Quantum bond vibrations in a C₁₈H₁₂²⁻ skeleton with three six-membered rings and one seven-membered ring

In a Su–Schrieffer–Heeger model without Coulomb terms, 20 π electrons in all, each of spin ½, move on 18 carbon atoms, bonded along 1–2–3–4–5–6–7–8–9–10–11–1, 3–9, 5–18–17–16–15–6, 8–14–13–12–10. The one-electron matrix h has −t on each of the 21 bonds, and each t is the coordinate of its own untruncated oscillator, with the potential (t − 1)²/κ and the quantum ω. In units of an unstrained bond's hopping, κ = 0.4 and ω = 0.05. Enclose the ground energy E, counted from the free oscillators' zero-point energy.

Bounds are rounded outwards (lower ones down, upper ones up), and both terms of a bond's energy are rounded so as to lower it. The tables' gaps come from the printed numbers.

At t = 1, det(x + h) = (x − 1)(x + 1)(x⁸ + 2x⁷ − 6x⁶ − 11x⁵ + 11x⁴ + 17x³ − 7x² − 7x + 1)(x⁸ − 2x⁷ − 10x⁶ + 19x⁵ + 29x⁴ − 49x³ − 29x² + 35x + 9). The occupied Hückel levels are −2.482, −2.145, −1.789, −1.540, −1.282, −1.145, −1.000, −0.857, −0.131, 0.232, which before rounding give −24.277. A Lewis structure that doubles 1–2, 3–9, 4–5, 6–7, 8–14, 10–11, 12–13, 15–16, at t = 1.4, gives E ≤ −8·2.4 = −19.2.

At any geometry the electrons' energy is at least −tr|X| + 2μ, with X = h − μ, and tr|X| ≤ tr(A + XA⁻¹X)/2 for every matrix A > 0. That is quadratic in the t's, so H lies above a set of softened harmonic oscillators. For μ = 0 and a diagonal A, each atom adds −A/2. A bond gains −ct², with c the mean of 1/A on its two atoms, and its ground energy is −c/(1 − κc) + (ω/2)(√(1 − κc) − 1).
A = 1.9, as in McClelland's bound, gives E ≥ −18·0.95 − 21(0.6667 + 0.0028) = −31.1595. Better, take A = 1.8 on the twelve atoms with two bonds and 2.2 on the six atoms with three bonds:
seven bonds of type 2–2: c = 5/9, 1 − κc = 7/9, energy −0.7143 − 0.003
ten bonds of type 2–3: c = 50/99, 1 − κc = 79/99, energy −0.633 − 0.0027
four bonds of type 3–3: c = 5/11, 1 − κc = 9/11, energy −0.5556 − 0.0024
So E ≥ −(12·1.8 + 6·2.2)/2 − 7·0.7173 − 10·0.6357 − 4·0.558 = −31.0101.

From above, relaxing the bonds to t = 1 + κp, with p the bond order, moves the levels to −3.02, −2.64, −2.22, −1.90, −1.60, −1.40, −1.25, −1.08, −0.15, 0.27, at an elastic cost of 2.852. From the unrounded levels, that determinant gives E ≤ −27.126, and mixing in states with one phonon and one electron–hole pair gives E ≤ −27.153 (40 ms). The unrounded levels' HOMO–LUMO gap goes from 0.517 to 0.672. The tables give upper minus lower bound relative to the upper bound's gain over Hückel, here 2.876. The choice A = |X|, with μ at the Fermi level, makes the inequality exact at one geometry. At the relaxed one its diagonal is 1.70, 1.63, 1.96, 1.51, 1.95, 1.95, 1.51, 1.96, 1.87, 1.99, 1.62, 1.62, 1.70, 1.63, 1.63, 1.68, 1.68, 1.63. The first two rows are worked above, and each later bound is a separate certificate with a full matrix A.
A | E ≥ | gap
a number | −31.1595 | 139%
by number of bonds | −31.0101 | 134%
|X| with every t ≈ 1.23 | −27.256 | 3.6%
|X| at the relaxed geometry | −27.237 | 2.9%
optimized (50 ms) | −27.234 | 2.8%

At the relaxed geometry the comparison potential touches the true one and is convex, so for classical nuclei that geometry is the global minimum (to 10⁻⁶ in energy). The optimized A leaves frequencies of 0.67 to 0.89 times ω. Against the determinant it loses 0.108, 1.4% of that in the potential's minimum and 98.6% in zero-point energy, while the phonon admixture gains 0.027. Uncertified:
bonds | Hückel p | relaxed t | mean t in the lower bound
1–2, 13–14 | 0.65 | 1.26 | 1.26
1–11, 12–13 | 0.69 | 1.28 | 1.28
2–3, 8–14 | 0.58 | 1.23 | 1.23
3–4, 7–8 | 0.56 | 1.23 | 1.23
3–9, 8–9 | 0.47 | 1.18 | 1.18
4–5, 6–7 | 0.49 | 1.19 | 1.19
5–6 | 0.49 | 1.20 | 1.19
5–18, 6–15 | 0.61 | 1.25 | 1.25
9–10 | 0.55 | 1.23 | 1.23
10–11, 10–12 | 0.54 | 1.21 | 1.21
15–16, 17–18 | 0.62 | 1.25 | 1.25
16–17 | 0.67 | 1.27 | 1.27

one change | range of relaxed t | E ≥, relaxed A | E ≥, optimized A | E ≤ | gap
ω = 0.03 | as above | −27.193 | −27.192 | −27.143 | 1.7%
ω = 0.3 | as above | −27.784 | −27.734 | −27.264 | 16%
ω = 0.5 | as above | −28.221 | −28.103 | −27.334 | 25%
ω = 1 | as above | −29.316 | −28.953 | −27.469 | 46%
κ = 0.1 | 1.05 to 1.07 | −25.019 | −25.019 | −24.996 | 3.2%
κ = 0.2 | 1.09 to 1.14 | −25.759 | −25.758 | −25.716 | 2.9%
κ = 0.3 | 1.14 to 1.21 | −26.498 | −26.497 | −26.435 | 2.9%
κ = 1.2 | 1.53 to 1.85 | unstable | −33.139 | −32.899 | 2.8%
κ = 1.5 | 1.65 to 2.07 | unstable | −35.400 | −35.055 | 3.2%